A bulk donor with uniaxial chiral spin–orbit coupling

In effective atomic units, H = ½p² + 1.5(σ_xp_x + σ_yp_y) + ½σ_zp_z − 1/r, with Pauli matrices σ. Enclose E, the lowest level with J_z = L_z + σ_z/2 = 5/2, in the 3D continuum.

Bounds are rounded outwards (lower ones down, upper ones up), and each ε up to which W ≥ 0 is proved is rounded down. Gaps and percentages come from the printed numbers.

Without the attraction, H₀ has the lowest band ½p² − √((1.5p_x)² + (1.5p_y)² + (½p_z)²). Its minimum is at |p| = 1.5, where the energy is E₀ = −1.5²/2 = −1.125.

Absorbing the coupling into a matrix gauge field costs at most (0.25 + 2.25 + 2.25)/2, so the diamagnetic inequality gives E ≥ −0.5 − 2.375 = −2.875. Giving 0.09p² to the attraction puts its lowest level in this sector, n = 3, at −(1/18)/0.18. Then the band of H₀ − 0.09p² starts at −1.5²/1.64 = −225/164. Together, E ≥ −1.6806. From above, the trial function r² e^(−λr) with nℓ, m, spin = 3d, 2, ↑ has ⟨H⟩ = 0.5λ² − (1/3)λ, and λ = 0.33 gives E ≤ −0.0555.

To prove E ≥ ε, show that H − ε has no negative eigenvalue. For a share t of the kinetic energy, write H − ε = [t(p² + λ²)/2 − 1/r] + W. The bracket is diagonal in the Sturmians, which are Coulomb functions with the common exponent λ and ⟨1/r⟩ = 1, here times i^ℓ. Its entries are tλn − 1, with n = radial nodes + ℓ + 1, so only the first few are negative. If W ≥ 0, then W ≥ WP(PWP)⁻¹PW for any projector P (Aronszajn), and with P on a few Sturmians that leaves a finite matrix. For one function φ, with w = ⟨s, Wφ⟩ on each Sturmian s, the determinant changes sign, so that one negative eigenvalue is lifted, if ⟨φ, Wφ⟩ + Σw²/(tλn − 1) < 0. Sturmians left out of a table have w = 0.

Take t = 0.16, λ = 1.8 and ε = −1.6. Then the band of H₀ − 0.08p² starts at −1.5²/1.68 = −75/56. That is at least ε + tλ²/2 = −1.3408, so W ≥ 0. For the single Sturmian φ with nℓ, m, spin = 3d, 2, ↑,
  Wφ = [4.536/r − 0.02 + 1.5(σ_xp_x + σ_yp_y) + ½σ_zp_z]φ.
The table has each operator's element between s and φ at λ = 1. By scaling, w is their sum with the weights −0.02/1.8 ≈ −0.011111, 1.5 and 0.5, plus 4.536 for s = φ.
s (nℓ, m, spin) | overlap | σ_xp_x + σ_yp_y | σ_zp_z | w | tλn − 1 | w²/(tλn − 1)
3d, 2, ↑ | 3 | 0 | 0 | 4.503 | −0.136 | −149.1
4d, 2, ↑ | −√6/2 | 0 | 0 | 0.01361 | 0.152 | 0.0012
4f, 3, ↓ | 0 | −3 | 0 | −4.500 | 0.152 | 133.2
4f, 2, ↑ | 0 | 0 | √6/2 | 0.6124 | 0.152 | 2.467
The last column and ⟨φ, Wφ⟩ = 4.503 add up to −8.9 < 0. That lifts the bracket's only negative entry, so E ≥ −1.6.

Now P takes all Sturmians with n ≤ N. The upper bound is Rayleigh–Ritz's in the same shells, with its own λ, and both are checked in interval arithmetic.
N | functions | λ | t | lower | upper | gap/binding | seconds, given λ
3 | 1 | 1.8 | 0.16 | −1.60 | 0.0 | 5.0 | 0.008
4 | 4 | 1.8 | 0.141 | −1.55 | −1.28 | 0.84 | 0.009
5 | 9 | 1.8 | 0.13 | −1.504 | −1.348 | 0.49 | 0.008
7 | 25 | 1.8 | 0.116 | −1.464 | −1.425 | 0.12 | 0.01
9 | 49 | 1.8 | 0.112 | −1.4500 | −1.4418 | 0.026 | 0.02
12 | 100 | 1.8 | 0.11 | −1.44647 | −1.44577 | 0.0022 | 0.02
16 | 196 | 1.8 | 0.11 | −1.4461396 | −1.446118 | 6.7e-5 | 0.04
22 | 400 | 1.8 | 0.11 | −1.446129695 | −1.446129604 | 2.8e-7 | 0.2
The binding energy obeys 0.321129604 ≤ E₀ − E ≤ 0.321129695, and relative gaps use its lower end. The earlier lower bounds fall short of the best upper one by 445% (diamagnetic inequality), 73% (shared kinetic energy) and 48% (one-function projection).

Perturbation theory from −1/18 adds −6.875 (ℓ = 3) at second order. Its total, −6.93, is below the best lower bound by 1710% of the binding energy.

Keeping only the lowest angular momenta, at N = 16 and the same λ, with t searched afresh:
max ℓ | its weight in ψ at N = 22 (uncertified) | lower | upper
2 | 0.4012 | −1.60 | 0.0
3 | 0.4155 | −1.535 | −1.358
4 | 0.0864 | −1.497 | −1.390
5 | 0.0622 | −1.471 | −1.429
6 | 0.0179 | −1.458 | −1.4367

At N = 16 and λ = 1.8, a small t leaves more Sturmians with tλn < 1, and a large t makes W ≥ 0 fail sooner:
t | 1/(tλ) | W ≥ 0 is proved up to ε = | lower
0.01 | 55.6 | −1.1526 | none found
0.03 | 18.5 | −1.2084 | none found
0.06 | 9.26 | −1.2941 | −1.446207
0.11 | 5.05 | −1.4423 | −1.4461396
0.22 | 2.53 | −1.7988 | −1.799

The best Ritz function's moments (uncertified), with the first trial's in brackets, are ⟨1/r⟩ ≈ 0.429 (0.110), ⟨r⟩ ≈ 2.65 (10.6), ⟨σ_xp_x + σ_yp_y⟩ ≈ −1.63 (0), ⟨σ_zp_z⟩ ≈ −0.0215 (0) and ⟨σ_z⟩ ≈ 0.0209 (1.00).

Other levels, bounded the same way:
sector | level | lower | upper | level − E ≥ | ≤
J_z = 1/2 | 1 | −1.98828 | −1.98826 | −0.54216 | −0.54213
J_z = 3/2 | 1 | −1.58101 | −1.58100 | −0.13489 | −0.13487

The sector's lowest level of H + g(σ_xp_x + σ_yp_y) is concave in g, and its slope is the mean ⟨σ_xp_x + σ_yp_y⟩. So the chords between lower bounds at ±g and E ≤ −1.446129604 enclose that mean.
g | lower at g | lower at −g | mean ≥ | ≤
0.4 | −2.177530330 | −0.869421970 | −1.83 | −1.44
0.04 | −1.512296109 | −1.381509980 | −1.655 | −1.615
0.005 | −1.454315896 | −1.437967662 | −1.6373 | −1.6323